The order of the levels of a sum of inverse powers

In the continuum in three dimensions, H = −∇² + V(r) (ħ = 1, mass ½), with V(r) = −4/√r + 0.5/r. A level's label starts with its number of radial nodes plus one. In what order do the lowest levels come, and how short a proof does each step have?

Bounds are rounded outwards (lower ones down, upper ones up), and each staircase's heights away from the curve that it bounds, sometimes with an extra margin. Gaps between levels come from the printed numbers.

At a fixed energy ε, w = √r times the radial function obeys w″ = Qw in the variable ln r, with Q = (ℓ + ½)² + r²(V − ε). By Sturm's theorem its zeros count the sector's levels below ε, and raising Q can only remove zeros. So a staircase above Q can prove that one level is below ε, and a staircase below Q that the next is above. The table lists consecutive levels from a validated integration, with the running number of states, not counting spin. It then gives the gap to the next level, between the middles of their intervals and relative to the lower one's binding energy, a separating ε, and the fewest steps found for the two staircases, with at most 60 each and round radii.

level | E between | states | gap | ε | steps
1s | −2.345 and −2.344 | 1 | 30% | −1.8 | 5 + 3
1p | −1.637 and −1.636 | 4 | 8.6% | −1.57 | 13 + 18
2s | −1.496 and −1.495 | 5 | 13% | −1.36 | 11 + 5
1d | −1.2974 and −1.2973 | 10 | 5.5% | −1.26 | 13 + 22
2p | −1.2265 and −1.2264 | 13 | 6.2% | −1.19 | 24 + 32
3s | −1.1506 and −1.1505 | 14 | 5.0% | −1.11 | 32 + 13
1f | −1.0932 and −1.0931 | 21 | 4.0% | −1.08 | 23 + 16
2d | −1.0493 and −1.0492 | 26 | 4.3% | −1.03 | 30 + 30
3p | −1.0039 and −1.0038 | 29 | – | – | –

Two of these pairs of staircases are written out below. On a step of height ±k², let a be k times its length in ln r. Then y = w′/w becomes k(y + k tanh a)/(k + y tanh a) for +k², and k(y − k tan a)/(k + y tan a) for −k². A finite first step starts w at y = k, and the last step adds a zero if it's entered with y < −k. A wall is an infinitely high step, which starts w at zero or ends the count. Each row gives the radius where a step ends, its height (proved in interval arithmetic), a, the new y and the zeros so far. The proof itself uses unrounded a and y.

For 1p < −1.57, Q = 2.25 + 0.5r − 4r^(3/2) + 1.57r², and a staircase above Q must give at least one zero:
r | height | a | y | zeros
0.76 | 2.26 | – | 1.503 | 0
1.15 | 0.89 | 0.3908 | 1.164 | 0
1.5 | −0.03 | 0.04602 | 0.8829 | 0
1.85 | −0.81 | 0.1887 | 0.5988 | 0
2.2 | −1.51 | 0.2129 | 0.3014 | 0
2.6 | −2.1 | 0.2421 | −0.05372 | 0
4 | −2.6 | 0.6946 | −1.437 | 0
4.6 | −1.69 | 0.1817 | −2.103 | 0
5.3 | 0.2 | 0.06335 | −2.953 | 0
6.1 | 3.46 | 0.2615 | −4.170 | 0
7.4 | 11.41 | 0.6526 | −7.645 | 0
10.5 | 44.5 | 2.334 | 8.806 | 1
∞ | wall | – | – | 1

For 2s > −1.57, Q = 0.25 + 0.5r − 4r^(3/2) + 1.57r², and a staircase below Q must give at most one zero:
r | height | a | y | zeros
0.097 | 0.19 | – | 0.4359 | 0
0.19 | 0.07 | 0.1779 | 0.3740 | 0
0.28 | −0.08 | 0.1097 | 0.2993 | 0
0.37 | −0.26 | 0.1421 | 0.2088 | 0
0.47 | −0.46 | 0.1623 | 0.09307 | 0
0.57 | −0.68 | 0.1591 | −0.03852 | 0
0.71 | −1 | 0.2196 | −0.2640 | 0
0.86 | −1.35 | 0.2227 | −0.5557 | 0
1.05 | −1.8 | 0.2678 | −1.042 | 0
1.25 | −2.27 | 0.2627 | −1.778 | 0
1.6 | −3.03 | 0.4297 | −4.844 | 0
4.4 | −4.99 | 2.260 | −0.5867 | 1
5 | −4.08 | 0.2582 | −1.213 | 1
5.7 | −2.73 | 0.2165 | −1.880 | 1
6.6 | −0.33 | 0.08422 | −2.665 | 1
8 | 4.11 | 0.3900 | −3.737 | 1
15.5 | 14.22 | 2.494 | −0.7469 | 1
∞ | 141.09 | – | k ≈ 11.88 | 1

For 2s < −1.36, Q = 0.25 + 0.5r − 4r^(3/2) + 1.36r², and a staircase above Q must give at least two zeros:
r | height | a | y | zeros
0.32 | 0.26 | – | 0.5099 | 0
0.54 | −0.17 | 0.2157 | 0.3301 | 0
0.8 | −0.67 | 0.3217 | 0.05048 | 0
1.05 | −1.34 | 0.3148 | −0.3219 | 0
1.4 | −2.02 | 0.4089 | −1.040 | 0
3.2 | −3.01 | 1.434 | 4.066 | 1
5.7 | −7.12 | 1.540 | −1.638 | 1
6.9 | −4.04 | 0.3840 | −3.652 | 1
8.3 | 2.45 | 0.2892 | −9.351 | 1
12 | 35.82 | 2.206 | 6.685 | 2
∞ | wall | – | – | 2

For 1d > −1.36, Q = 6.25 + 0.5r − 4r^(3/2) + 1.36r², and a staircase below Q must give no zeros:
r | height | a | y | zeros
1.95 | 1.5 | – | 1.225 | 0
2.9 | −0.62 | 0.3125 | 0.6458 | 0
7.3 | −2.15 | 1.354 | −2.002 | 0
10.5 | 3.48 | 0.6781 | −2.460 | 0
∞ | 25.34 | – | k ≈ 5.034 | 0